Inner projections for two charged anyons with statistics parameter 2/3 in a trap

Two anyons in a plane gain the phase exp(iπα), α = 2/3, on exchange, and their wavefunction vanishes at contact. They have H = ½(p₁² + p₂² + r₁² + r₂²) + V in oscillator units, with V = 5/r at distance r. E is the third level with relative angular momentum α and an unexcited centre of mass.

Bounds are rounded outwards (lower ones down, upper ones up). Gaps come from the printed numbers.

Write the state as f(r) times the free r^(2/3) exp(−r²/4). On f, H = 8/3 + K + V, and means ⟨…⟩ have the weight r^(7/3) exp(−r²/2). Here Krᵏ = k rᵏ − k(k + 4/3) rᵏ⁻², so Kr = −(7/3)/r + r, Kr² = −20/3 + 2r², Kr³ = −13r + 3r³, Kr⁴ = −(64/3)r² + 4r⁴ and Kr⁵ = −(95/3)r³ + 5r⁵. Its levels are 0, 2, 4, 6, 8, 10, … ⟨Krᵏ⟩ = 0 and ⟨r⟩ = μ = √2 Γ(13/6)/Γ(5/3) ≈ 1.695560 give ⟨r⁻¹⟩ = (3/7)μ, ⟨r²⟩ = 10/3, ⟨r³⟩ = (13/3)μ, ⟨r⁴⟩ = 160/9, ⟨r⁵⟩ = (247/9)μ, ⟨r⁶⟩ = 3520/27, ⟨r⁷⟩ = (6175/27)μ, ⟨r⁸⟩ = 98560/81, ⟨r⁹⟩ = (191425/81)μ, ⟨r¹⁰⟩ = 3351040/243 and ⟨r¹¹⟩ = (7082725/243)μ.

Schwarz's inequality gives V ≥ |g⟩⟨g|/⟨g²/V⟩ for any g. Choosing g = (K − ε)f makes this weaker repulsion solvable: it lifts as many of K's levels above ε as the quadratic form G = ⟨fg⟩ + ⟨g²/V⟩ has negative directions. Try f = 1 − (3/5)r² + (9/160)r⁴, with Kf = 4 − (12/5)r² + (9/40)r⁴ and 1/V = r/5:
⟨f²⟩ = ⟨1 − (6/5)r² + (189/400)r⁴ − (27/400)r⁶ + (81/25600)r⁸⟩ = 1 − 4 + 42/5 − 44/5 + 77/20 = 9/20
⟨rf²⟩ = ⟨r − (6/5)r³ + (189/400)r⁵ − (27/400)r⁷ + (81/25600)r⁹⟩ = μ − (26/5)μ + (5187/400)μ − (247/16)μ + (7657/1024)μ = (20673/25600)μ.
So G ≈ 0.27385(ε − 4)² − 0.45000(ε − 4), negative from 4.000 to 5.643. Hence E − 8/3 ≥ 5.643.

At ε = 6.427, two of four levels must be lifted:
f = 1 − 0.1876r + 0.2239r² − 0.9437r³ + 0.4862r⁴ − 0.06576r⁵
g ≈ 0.437733/r − 7.91967 + 13.2862r − 11.3635r² + 5.31646r³ − 1.18001r⁴ + 0.0938395r⁵ (used unrounded)
⟨fg⟩ ≈ −0.2943
⟨g²/V⟩ ≈ 0.2015;
f = 1 + 10.13r − 7.794r² + 7.536r³ − 4.845r⁴ + 0.8753r⁵
g ≈ −23.6367/r + 45.533 − 152.944r + 137.864r² − 53.5437r³ + 11.7588r⁴ − 1.24905r⁵ (used unrounded)
⟨fg⟩ ≈ −192.188
⟨g²/V⟩ ≈ 192.145.
G ≈ [[−0.0928, 4.83×10⁻⁵], [4.83×10⁻⁵, −0.043]] is negative definite, so E − 8/3 ≥ 6.427. Bazley's projection on 3, 4, 8, 16 and 32 of K's eigenfunctions gives 6.000, 6.416, 6.4237, 6.4285 and 6.4305.

Building f from the first n of 1, r, r², …, with Rayleigh–Ritz in the same, encloses E − 8/3. Gaps are relative to V's shift of this level, about 2.43.
n | lower | upper | gap | time
6 | 6.4274 | 6.4339 | 0.27% | 20 ms
8 | 6.431914674 | 6.431914694 | 8.2×10⁻⁷% | 30 ms
So 9.098581340 ≤ E ≤ 9.098581361.